Quantum bond vibrations in an acyclic C₁₃H₁₅⁻ skeleton

In a Su–Schrieffer–Heeger model without Coulomb terms, 14 π electrons in all, each of spin ½, move on 13 carbon atoms, bonded along 1–2–3–4–5–6–7–8–9, 3–13, 6–10–11–12. The one-electron matrix h has −t on each of the 12 bonds, and each t is the coordinate of its own untruncated oscillator, with the potential (t − 1)²/κ and the quantum ω. In units of an unstrained bond's hopping, κ = 0.4 and ω = 0.2. Enclose the ground energy E, counted from the free oscillators' zero-point energy.

Bounds are rounded outwards (lower ones down, upper ones up), and both terms of a bond's energy are rounded so as to lower it. The tables' gaps come from the printed numbers.

At t = 1, det(x + h) = x(x² − 2)(x⁴ − 4x² + 2)(x⁶ − 6x⁴ + 7x² − 1). The occupied Hückel levels are −2.119, −1.848, −1.414, −1.159, −0.765, −0.407, 0, which before rounding give −15.425. A Lewis structure that doubles 1–2, 3–13, 4–5, 6–10, 8–9, 11–12, at t = 1.4, gives E ≤ −6·2.4 = −14.4.

At any geometry the electrons' energy is at least −tr|X| + μ, with X = h − μ, and tr|X| ≤ tr(A + XA⁻¹X)/2 for every matrix A > 0. That is quadratic in the t's, so H lies above a set of softened harmonic oscillators. For μ = 0 and a diagonal A, each atom adds −A/2. A bond gains −ct², with c the mean of 1/A on its two atoms, and its ground energy is −c/(1 − κc) + (ω/2)(√(1 − κc) − 1).
A = 1.8, as in McClelland's bound, gives E ≥ −13·0.9 − 12(0.7143 + 0.0119) = −20.4144. Better, take A = 1.4 on the four atoms with one bond, 1.8 on the seven atoms with two bonds and 2.2 on the two atoms with three bonds:
three bonds of type 1–2: c = 40/63, 1 − κc = 47/63, energy −0.8511 − 0.0137
one bond of type 1–3: c = 45/77, 1 − κc = 59/77, energy −0.7628 − 0.0125
three bonds of type 2–2: c = 5/9, 1 − κc = 7/9, energy −0.7143 − 0.0119
five bonds of type 2–3: c = 50/99, 1 − κc = 79/99, energy −0.633 − 0.0107
So E ≥ −(4·1.4 + 7·1.8 + 2·2.2)/2 − 3·0.8648 − 1·0.7753 − 3·0.7262 − 5·0.6437 = −20.0668.

From above, relaxing the bonds to t = 1 + κp, with p the bond order, moves the levels to −2.61, −2.29, −1.80, −1.51, −1.05, −0.61, 0, at an elastic cost of 2.160. From the unrounded levels, that determinant gives E ≤ −17.563, and mixing in states with one phonon and one electron–hole pair gives E ≤ −17.610 (20 ms). The unrounded levels' HOMO–LUMO gap goes from 0.407 to 0.607. The tables give upper minus lower bound relative to the upper bound's gain over Hückel, here 2.185. The choice A = |X|, with μ at the Fermi level, makes the inequality exact at one geometry. At the relaxed one its diagonal is 1.28, 1.69, 1.99, 1.59, 1.60, 1.96, 1.48, 1.75, 1.17, 1.48, 1.75, 1.17, 1.13. The first two rows are worked above, and each later bound is a separate certificate with a full matrix A.
A | E ≥ | gap
a number | −20.4144 | 128%
by number of bonds | −20.0668 | 112%
|X| with every t ≈ 1.26 | −18.025 | 19%
|X| at the relaxed geometry | −17.840 | 11%
optimized (10 ms) | −17.825 | 9.8%

At the relaxed geometry the comparison potential touches the true one and is convex, so for classical nuclei that geometry is the global minimum (to 10⁻⁶ in energy). The optimized A leaves frequencies of 0.67, 0.68, 0.71, 0.72, 0.75, 0.79, 0.81, 0.86, 0.87, 0.88, 0.89, 0.90 times ω. Against the determinant it loses 0.262, 4.8% of that in the potential's minimum and 95.2% in zero-point energy, while the phonon admixture gains 0.047. Uncertified:
bonds | Hückel p | relaxed t | mean t in the lower bound
1–2 | 0.91 | 1.37 | 1.37
2–3 | 0.40 | 1.14 | 1.15
3–4 | 0.44 | 1.16 | 1.16
3–13 | 0.80 | 1.34 | 1.32
4–5 | 0.81 | 1.34 | 1.32
5–6 | 0.45 | 1.16 | 1.17
6–7, 6–10 | 0.58 | 1.24 | 1.23
7–8, 10–11 | 0.57 | 1.21 | 1.22
8–9, 11–12 | 0.80 | 1.33 | 1.33

one change | range of relaxed t | E ≥, relaxed A | E ≥, optimized A | E ≤ | gap
ω = 0.03 | as above | −17.605 | −17.605 | −17.571 | 1.6%
ω = 0.3 | as above | −17.979 | −17.947 | −17.631 | 14%
ω = 0.5 | as above | −18.255 | −18.179 | −17.666 | 23%
ω = 1 | as above | −18.946 | −18.712 | −17.736 | 42%
κ = 0.1 | 1.04 to 1.09 | −16.034 | −16.032 | −15.969 | 12%
κ = 0.2 | 1.08 to 1.18 | −16.638 | −16.633 | −16.515 | 11%
κ = 0.3 | 1.11 to 1.28 | −17.240 | −17.230 | −17.062 | 10%
κ = 1.2 | 1.35 to 2.15 | unstable | −22.557 | −22.056 | 7.6%
κ = 1.5 | 1.40 to 2.44 | unstable | −24.340 | −23.748 | 7.1%